The mean square radius and contact density of an electron screened by a frozen 1s cloud, for l = 0

One particle moves in the 3D continuum with H = −½∇² + V, where V = −7/r + (−1/r − 8) exp(−16r). Its lowest state with angular momentum l = 0 is ψ, with energy E₀. Enclose the mean square radius ⟨r²⟩ and the contact density 2π|ψ(0)|², using trial functions that are exp(−κr) times a polynomial of n terms. Bounds are rounded outwards. Widths are taken from the printed bounds; other table entries, intermediate steps and diagnostics use unrounded values.

The bound τ is rounded up, except where it multiplies another number. The table's energies E and the margin after “within” are rounded up too.

The cloud's potential is positive, so V ≥ −8/r, and the second l = 0 level is at least that Coulomb problem's, β = −8.

Take the radial trial function φ = g = exp(−8r). Averages over the density g²r² are [rᵏ exp(−μr)] = 2048(k + 2)!/(16 + μ)^(k + 3). Hφ = hg, with h = 1/r − 32 + (−1/r − 8) exp(−16r). So E = [h] = 8 − 32 − 2 − 1 = −27, and [h²] = 19744/27 ≈ 731.259, which before rounding leaves the variance σ² ≈ 2.2593. By Temple and Eckart, φ's angle to ψ has tan θ ≤ τ = σ/(β − E) = 1.5031/19.000 ≈ 0.07911.

A small angle alone does not bound an unbounded A. But expanding ⟨ψ|A|φ⟩ about either state shows that their means differ by at most τ(Δ + Δ_ψ), where Δ and Δ_ψ are the standard deviations of A in φ and ψ. For A = r², φ has ⟨A⟩ = 3/64 ≈ 0.04688 and ⟨A²⟩ = 45/8192, so Δ = 0.05741. The gap limits ψ's spread: Aψ's excited part has the energy ½⟨A′²⟩, so Δ_ψ² ≤ ⟨A′²⟩/(2(β − E)) = 0.1053⟨r²⟩. The unknown X = ⟨r²⟩ then obeys X ≤ 0.05142 + 0.02567√X, so X ≤ 0.05758. From below, A ≥ 0 is enough (Weinhold): ⟨A⟩ ≥ ⟨ψ|A|φ⟩²/0.04688 ≥ (0.04688 − 0.07911×0.05741)²/(0.04688(1 + τ²)) ≈ 0.03799.

Schwinger's identity gives 2π|ψ(0)|² = ⟨V′⟩, so take A = V′ = 7/r² + (1/r² + 16/r + 128) exp(−16r), which lies between 0 and 8/r² ≤ 64T by Hardy's inequality. For l = 0, the kinetic energy T obeys T/2 − 8/r ≥ −64, so T ≤ 2(H + 64). The error δ = φ − ψ cos θ has ‖δ‖² ≤ τ²/(1 + τ²) = 0.00622 and, by Temple, ⟨δ|H − E₀|δ⟩ = E − E₀ ≤ σ²/(β − E) = 0.119. So ⟨δ|T|δ⟩ ≤ 2(0.119 + 0.00622×37.00) ≈ 0.699. In φ, ⟨A⟩ = 1008, and since √⟨A⟩ is a norm, cos θ √⟨A⟩ in ψ is within 6.69 of 31.75. That gives [620, 1490] for 2π|ψ(0)|².

Each row takes the round κ with the least τ, in a range set by a numerical estimate of ⟨r⟩, with round coefficients up to n = 2 and Ritz vectors beyond, all evaluated in exact rationals. The times leave out the search:
n | κ | ms | E | σ | τ | ⟨r²⟩ in φ | in ψ | ⟨V′⟩ in φ | in ψ
1 | 8 | 2 | −27.0000 | 1.50 | 0.0792 | 0.04688 | [0.0379, 0.0576] | 1008 | [620, 1490]
2 | 8 | 1 | −27.0308 | 1.13 | 0.0597 | 0.04832 | [0.0413, 0.0565] | 977.0 | [680, 1330]
3 | 9 | 2 | −27.0582 | 0.176 | 0.00922 | 0.05207 | [0.0508, 0.0534] | 937.1 | [890, 986]
4 | 9 | 3 | −27.0583 | 0.0855 | 0.00449 | 0.05219 | [0.0516, 0.0529] | 936.3 | [913, 960]
6 | 7 | 7 | −27.0584 | 0.0314 | 0.00165 | 0.05221 | [0.05199, 0.05244] | 936.5 | [927, 946]
8 | 11 | 8 | −27.0584 | 0.00567 | 0.000298 | 0.052207 | [0.052167, 0.052248] | 936.5 | [934.9, 938.1]
12 | 12 | 15 | −27.0584 | 6.36×10⁻⁵ | 3.34×10⁻⁶ | 0.05220658 | [0.05220615, 0.05220705] | 936.506 | [936.488, 936.524]

The last intervals are 0.0017% and 0.0038% of their middles wide. Finite differences (uncertified) give ⟨r²⟩ = 0.05221 and 2π|ψ(0)|² = 936.5, and the rest of the spectrum from −6.38, so β keeps 92% of the gap. The worked φ's true tan θ is 0.044, against 0.080. For ⟨r²⟩, the true Δ_ψ is 0.0650, against the last row's bound of 0.0741. The worked φ's own value at the origin would give 1024, and its ⟨V′⟩ is 1008.